15 free fermions in a decomino

· · A ·
B C D ·
E F G H
I · J ·

A to J are unit squares. Spinless fermions fill the lowest 15 levels λₙ of the continuum −∇² in their union, which has hard walls. Bound each level and the total energy. How sharp is Yang's inequality?

Bounds are rounded outwards (lower ones down, upper ones up). Gaps and percentages come from the printed bounds.

With area 10, the Li–Yau bound on the sum is 2π×15²/10 ≥ 141.3. Cutting the region into rectangles, and freeing each side that isn't entirely wall, lowers every level. A rectangle's levels are π² times the sum of (half-waves/length)² along x and y:

piece | size | hard on | levels/π²
A | 1×1 | left, right, top | 1 + (1/2)² = 5/4; too high: 1 + (3/2)² = 13/4
BCDEFG | 3×2 | left | (1/6)² + 0 = 1/36; (1/2)² + 0 = 1/4; (1/6)² + (1/2)² = 5/18; (1/2)² + (1/2)² = 1/2; (5/6)² + 0 = 25/36; (5/6)² + (1/2)² = 17/18; (1/6)² + 1 = 37/36; (1/2)² + 1 = 5/4; (7/6)² + 0 = 49/36; (7/6)² + (1/2)² = 29/18; (5/6)² + 1 = 61/36; too high: (3/2)² + 0 = 9/4
H | 1×1 | right, bottom, top | (1/2)² + 1 = 5/4; too high: (3/2)² + 1 = 13/4
I, J | 1×1 | left, right, bottom | 1 + (1/2)² = 5/4; too high: 1 + (3/2)² = 13/4

Hard partitions raise every level:

piece | size | levels/π²
A, H, I, J | 1×1 | 1 + 1 = 2; too high: 1 + 2² = 5
BCDEFG | 3×2 | (1/3)² + (1/2)² = 13/36; (2/3)² + (1/2)² = 25/36; (1/3)² + 1 = 10/9; 1 + (1/2)² = 5/4; (2/3)² + 1 = 13/9; 1 + 1 = 2; (4/3)² + (1/2)² = 73/36; (1/3)² + (3/2)² = 85/36; (2/3)² + (3/2)² = 97/36; (4/3)² + 1 = 25/9; (5/3)² + (1/2)² = 109/36; too high: 1 + (3/2)² = 13/4

Crouzeix–Raviart levels μₙ on triangles of diameter at most h give 1/λₙ ≤ 1/μₙ + (0.1893h)² (Liu). This proves λ₁₇ ≥ 29.6, which lets the Lehmann–Goerisch method turn 16 piecewise polynomial Ritz functions into lower bounds. Level by level, there are four lower bounds and two upper ones:

n | ≥ cut | ≥ enclosing 4×4 box | ≥ Liu | ≥ Lehmann | ≤ Ritz | ≤ partitioned
1 | 0.27 | 1.23 | 3.19 | 3.2288 | 3.2289 | 3.57
2 | 2.46 | 3.08 | 5.73 | 5.8104 | 5.8105 | 6.86
3 | 2.74 | 3.08 | 8.37 | 8.5267 | 8.5269 | 10.97
4 | 4.93 | 4.93 | 10.35 | 10.5047 | 10.5048 | 12.34
5 | 6.85 | 6.16 | 10.70 | 10.8493 | 10.8494 | 14.26
6 | 9.32 | 6.16 | 13.71 | 13.9326 | 13.9328 | 19.74
7 | 10.14 | 8.01 | 14.17 | 14.4075 | 14.4077 | 19.74
8 | 12.33 | 8.01 | 14.56 | 14.7940 | 14.7942 | 19.74
9 | 12.33 | 10.48 | 16.42 | 16.6861 | 16.6862 | 19.74
10 | 12.33 | 10.48 | 19.35 | 19.7392 | 19.7393 | 19.74
11 | 12.33 | 11.10 | 19.42 | 19.7839 | 19.7844 | 20.02
12 | 12.33 | 12.33 | 21.44 | 21.9184 | 21.9190 | 23.31
13 | 13.43 | 12.33 | 22.93 | 23.4748 | 23.4767 | 26.60
14 | 15.90 | 15.42 | 24.49 | 25.1349 | 25.1371 | 27.42
15 | 16.72 | 15.42 | 26.41 | 27.0643 | 27.0730 | 29.89

Below, bracketing sums the cut and partitioned columns, and the finer Liu row and the last row sum theirs. The other rows are separate runs. Rows with a polynomial degree use Lehmann–Goerisch and Ritz, on meshes that are plain or graded towards the re-entrant corners. Liu's totals are compared with the last upper bound.

method | size | total ≥ | total ≤ | gap/upper | time
bracketing | 5 and 5 pieces | 144 | 274 | 47% | –
Liu, h = 0.50 | 222 edges | 182.0 | – | 23% | 40 ms
Liu, h = 0.13 | 3768 edges | 231.2 | – | 2.0% | 0.4 s
degree 2 | 63 functions | no bound, as Ritz value 16 is 34.56 | 266.4 | – | 4 ms
degree 3 | 154 functions | 220 | 239 | 7.9% | 20 ms
degree 3, graded | 664 functions | 230.7 | 236.7 | 2.5% | 50 ms
degree 5, graded | 3356 functions | 235.855 | 235.871 | 0.0068% | 0.2 s

In the plane, Yang's second inequality limits each level to three times the mean of those before it. For n = 2 to 15, the Ritz values make that at most 9.69, 13.6, 17.6, 21.1, 23.4, 26.5, 28.9, 30.8, 33.0, 35.6, 37.8, 40.1, 42.4, 44.8. It comes closest at n = 3, where Lehmann's bound is 63% of the limit.